Bounds on ground-state correlations in the extended Hubbard model on the chain of linked squares at n = 1

Spin-½ electrons move on an infinite one-dimensional lattice with sites A, B, C and D in each cell. Each cell's bonds, with the far end's cell offset in brackets, are of two types:
  α (in squares): A–B, A–C, B–D, C–D, with t = 1
  β (links): D–A(1), with t = 1.5
Coordination numbers are 3 for A and D, and 2 for B and C.

  H = Σ_bonds [−t T_ij + V q_i q_j] + Σ_sites (U/2) q_i²,

with T_ij = Σ_σ (c†_iσ c_jσ + h.c.) and q_i = n_i − 1. Here V = 3 and U = 10. There is n = 1 electron per site, and e is the ground-state energy per site. What can be proved about ⟨q(B0)²⟩ and ⟨S(A0)·S(B0)⟩, with S_i the spin at i, and about other local means, in any ground state averaged over the translations and point symmetries of H? Sites are named by position, so B1 is site B of cell 1.

Bounds and proved ranges are rounded outwards (lower ends down, upper ends up). Percentages and ratios come from the printed numbers.

Averaging also over spin rotations and the particle–hole symmetry changes none of the means bounded here. The state's expectation values (moments) have the given density, and obey four more kinds of constraint. Minimizing and maximizing a mean over all symmetric moments that do so is a semidefinite program, whose dual certifies the range.

Positivity: ⟨O†O⟩ ≥ 0 for every O on one bond, and for all linear combinations of the following. Operators are taken from windows: those of radius 0 to 5, counted in bonds, around the site B0 hold 1, 3, 6, 10, 12 and 14 sites. The largest supplies c_i; b_i. That of radius 3 supplies S_i; {n_i, n_i²}; c_i c_i; c†_i c_j; c_i c_j; q_i c_j; S_i c_j; c†_i c_j c_j; S_i S_j. Here a pair i, j is a bond; b_iσ = (2n_i,−σ − 1)c_iσ. Adjoints and all spin components are included. Positivity is also imposed for all O on the sites B0 C0 D0 A1. These involve 741 moments and give e ≥ −0.5385.

Energy: a ground state lies below every trial state. Uncorrelated sites, filled at random so as to minimize just the on-site terms, have energy 0. A Hartree–Fock state in a doubled cell (local spins up to 0.47, hardly any net spin) gives e ≤ −0.4152. Matrix-product states of bond dimension 16, 40 and 100 give e ≤ −0.4953, −0.4972 and −0.4977. So the moments' energy is held below −0.4977.

Stationarity: ⟨[H, O]⟩ = 0 for every number-conserving O. A search among O of low degree gave 15 independent equations with no new moments, raising the bound to −0.5354.

Stability: the state is a ground state of H − μN for some chemical potential μ, so ⟨O†[H − μN, O]⟩ ≥ 0. This is imposed for linear combinations of one-site operators from the window of radius 3. Particle–hole symmetry allows μ = 0, so they may add or remove particles. For Hermitian O it is the sum rule ⟨[O, [H, O]]⟩ ≥ 0:
  O = q(B0) gives 2⟨T(A0,B0)⟩ ≥ 0.

The table has the proved ranges as constraints are added, and then as some are weakened again.
constraints | ⟨q(B0)²⟩ | ⟨S(A0)·S(B0)⟩ | seconds
single bonds and energy | 0.003 to 0.904 | −0.744 to 0.207 | <0.1
positivity and energy | 0.032 to 0.149 | −0.415 to −0.096 | 3
+ stationarity | 0.049 to 0.130 | −0.407 to −0.106 | 3
+ stability | 0.049 to 0.130 | −0.407 to −0.106 | 3
all four, with the mean-field ceiling −0.4152 | 0.025 to 0.208 | −0.446 to 0.041 | 3
no energy ceiling | 0.000 to 0.920 | −0.447 to 0.250 | 3
no energy ceiling and no stability | 0.000 to 1.000 | −0.447 to 0.250 | 2
For ⟨q(B0)²⟩, stationarity narrows the range by 31%. With no ceiling it is 11 times as wide, and there stability cuts 8.0% of the range. For ⟨S(A0)·S(B0)⟩, stationarity narrows the range by 5.6%. With no ceiling it is 2.3 times as wide.

With all constraints, and P_ij = c†_i↑ c†_i↓ c_j↓ c_j↑ + h.c., the proved ranges are these, beside uncertified values.
mean | bonds apart | proved range | best trial state | mean field
⟨q(B0)²⟩ | 0 | 0.049 to 0.130 | 0.067 | 0.064
⟨q(A0)²⟩ | 0 | 0.124 to 0.224 | 0.146 | 0.138
⟨T(A0,B0)⟩ | 1 | 0.408 to 0.684 | 0.527 | 0.486
⟨T(D0,A1)⟩ | 1 | 0.611 to 1.231 | 0.925 | 0.770
⟨S(A0)·S(B0)⟩ | 1 | −0.407 to −0.106 | −0.293 | −0.221
⟨S(D0)·S(A1)⟩ | 1 | −0.558 to −0.149 | −0.388 | −0.237
⟨S(B0)·S(A1)⟩ | 2 | −0.094 to 0.210 | 0.157 | 0.199
⟨S(A0)·S(D0)⟩ | 2 | −0.268 to 0.250 | 0.112 | 0.181
⟨S(B0)·S(C0)⟩ | 2 | −0.327 to 0.226 | 0.217 | 0.219
⟨q(D0) q(A1)⟩ | 1 | −0.150 to −0.052 | −0.082 | −0.074
⟨q(A0) q(B0)⟩ | 1 | −0.086 to −0.023 | −0.032 | −0.030
⟨q(B0) q(A1)⟩ | 2 | −0.023 to 0.054 | 0.0004 | −0.001
⟨q(A0) q(D0)⟩ | 2 | −0.049 to 0.081 | 0.003 | −0.002
⟨q(B0) q(C0)⟩ | 2 | −0.028 to 0.050 | −0.002 | −0.002
⟨P(A0,B0)⟩ | 1 | 0.012 to 0.055 | 0.030 | 0.030
⟨P(D0,A1)⟩ | 1 | 0.041 to 0.117 | 0.078 | 0.074

The sign of the spin correlation is antiferromagnetic for ⟨S(A0)·S(B0)⟩ and ⟨S(D0)·S(A1)⟩, and left open for ⟨S(B0)·S(A1)⟩, ⟨S(A0)·S(D0)⟩ and ⟨S(B0)·S(C0)⟩. The ranges exclude none of the mean-field values. The energy itself is known to 7.6% of the 0.4977 gained over the uncorrelated sites: −0.5354 ≤ e ≤ −0.4977.